Bounds on the magnetization curve of the spin-1 Heisenberg antiferromagnet on the rhombohedral lattice, J = (1/4, 1)

Spins 1 sit on the infinite rhombohedral lattice (triangular layers in ABC stacking). Its 3D cell has one site (A), and A(1,−1,0) is A shifted by (1,−1,0) cells. Each cell's six bonds form two symmetry classes:
class 1, J₁ = 1/4: A–A(1,−1,0), A–A(1,0,1), A–A(0,1,1) (in a layer, making sheets)
class 2, J₂ = 1: A–A(1,0,0), A–A(0,1,0), A–A(0,0,1) (between layers, making a connected net)
H = Σ J Sᵢ·Sⱼ − h Σ Sᶻᵢ counts each bond once, with ħ = 1. Bound the ground-state energy per site e at every h ≥ 0, and the field h* at which all spins become polarized.

Decimal bounds and ranges are rounded outwards (lower ends down, upper ends up). Gaps come from the rounded bounds.

Let c₁, c₂ be the mean of ⟨S·S⟩ over each class, and m that of ⟨Sᶻ⟩. Then e = (3/4)c₁ + 3c₂ − hm. A piece with total spin T has Tᶻ ≤ T, so any rising line under its levels, plotted against T, is an operator inequality in Tᶻ. Averaged over the piece's symmetry copies, it holds for these means in any state. S₁, S₂, … are a piece's spins as listed, and a sum of spins shares its letter with its quantum number.

The bond A–A(1,−1,0) has levels −2, −1, 1 at T = 0, 1, 2, so c₁ ≥ max[−2, 2m − 2, 4m − 3].
The bond A–A(1,0,0) likewise gives c₂ ≥ max[−2, 2m − 2, 4m − 3].
(a) On the triangle {A, A(1,0,0), A(0,0,−1)}, T = S₁+S₂+S₃ gives S₁·S₂ + S₁·S₃ + S₂·S₃ = (1/2)T(T+1) − 3. Its lowest level for each T is −3, −2, 0, 3 at T = 0, 1, 2, 3, and Tᶻ averages to 3m. So
  c₁ + 2c₂ ≥ max[−3, 3m − 3, 6m − 4, 9m − 6].
(b) On the bow tie {A, A(1,0,0), A(0,1,0), A(−1,0,0), A(0,−1,0)}, K = S₂+S₃, L = S₄+S₅, M = K+L and T = S₁+M give 2S₁·M + S₄·S₅ + S₂·S₃ = T(T+1) − M(M+1) + (1/2)L(L+1) + (1/2)K(K+1) − 6. Its lowest level for each T is −7, −8, −8, −8, 0, 10 at T = 0, 1, 2, 3, 4, 5, and Tᶻ averages to 5m. So
  2c₁ + 8c₂ ≥ max[−8, 40m − 32, 50m − 40].
(c) On the square {A, A(1,1,0), A(1,0,0), A(0,1,0)} (opposite corners first), K = S₁+S₂, L = S₃+S₄ and T = K+L give K·L = (1/2)T(T+1) − (1/2)L(L+1) − (1/2)K(K+1). Its lowest level for each T is −6, −5, −3, 0, 4 at T = 0, 1, 2, 3, 4, and Tᶻ averages to 4m. So
  4c₂ ≥ max[−6, 4m − 6, 8m − 7, 12m − 9, 16m − 12].

Minimizing e under these, with c₁ ≤ 1, c₂ ≤ 1 and |m| ≤ 1, gives a broken line:
h | optimal c₁, c₂ | optimal m | e ≥
0 to 15/2 | 1/5, −21/20 | 7/20 | −3 − (7/20)h
15/2 to 9 | 1/2, −3/4 | 1/2 | −15/8 − (1/2)h
9 to 45/4 | 1/2, −1/4 | 2/3 | −3/8 − (2/3)h
45/4 to 51/4 | 3/4, 0 | 3/4 | 9/16 − (3/4)h
above 51/4 | 1, 1 | 1 | 15/4 − h
As e is concave in h, and its slope is at least −1, only the corners need proof, each by a positive combination of the inequalities:
  h = 0: e = (3/4)(c₁ + 4c₂) ≥ −3
  h = 15/2: e = (3/4)(c₁ + 2c₂ − 6m) + (3/2)(c₂ − 2m) ≥ −3 − 21/8 = −45/8
  h = 9: e = (3/4)(c₁ + 2c₂ − 6m) + (3/2)(c₂ − 3m) ≥ −3 − 27/8 = −51/8
  h = 45/4: e = (3/4)(c₁ + 2c₂ − 9m) + (3/2)(c₂ − 3m) ≥ −9/2 − 27/8 = −63/8
  h = 51/4: e = (3/2)(c₂ − 4m) + (3/4)(c₁ + 2c₂ − 9m) ≥ −9/2 − 9/2 = −9

Trial states give upper bounds. In the cone state the spins have an azimuth advancing by 180°, 180° and 180° per cell along the axes, and one polar angle θ. So e ≤ −(9/4) sin²θ + (15/4) cos²θ − h cos θ, which is least at cos θ = (1/12)h, up to 1.
State 1 has all spins up: c₁ = 1, c₂ = 1 and m = 1, so e ≤ 15/4 − h.

The pieces are added one at a time below. Gaps are relative to 2.250, the size of the trial energy at h = 0. The last column is what the inequalities allow once e is at most the trial energy, before that is rounded.
h | e ≥ from bonds | with (a) | with (b) | with (c) | e ≤ | gap | m over its saturated value
0 | −7.500 | −5.250 | −3.000 | −3.000 | −2.250 (cone) | 33% | ≤ 0.45
2 | −7.500 | −5.250 | −3.800 | −3.700 | −2.416 (cone) | 57% | ≤ 0.57
4 | −7.500 | −5.250 | −4.600 | −4.400 | −2.916 (cone) | 66% | ≤ 0.69
6 | −7.500 | −5.500 | −5.400 | −5.100 | −3.750 (cone) | 60% | 0.12 to 0.78
8 | −7.750 | −6.250 | −6.250 | −5.875 | −4.916 (cone) | 43% | 0.23 to 0.86
10 | −8.750 | −7.250 | −7.250 | −7.042 | −6.416 (cone) | 28% | 0.34 to 0.94
12 | −9.750 | −8.500 | −8.500 | −8.438 | −8.250 (state 1) | 8.4% | 0.62 to 1.00

Above h = 51/4 the lower bound equals the polarized state's energy, so h* ≤ 51/4. The cone is lower than that state up to h = 12. So 12.000 ≤ h* ≤ 12.750.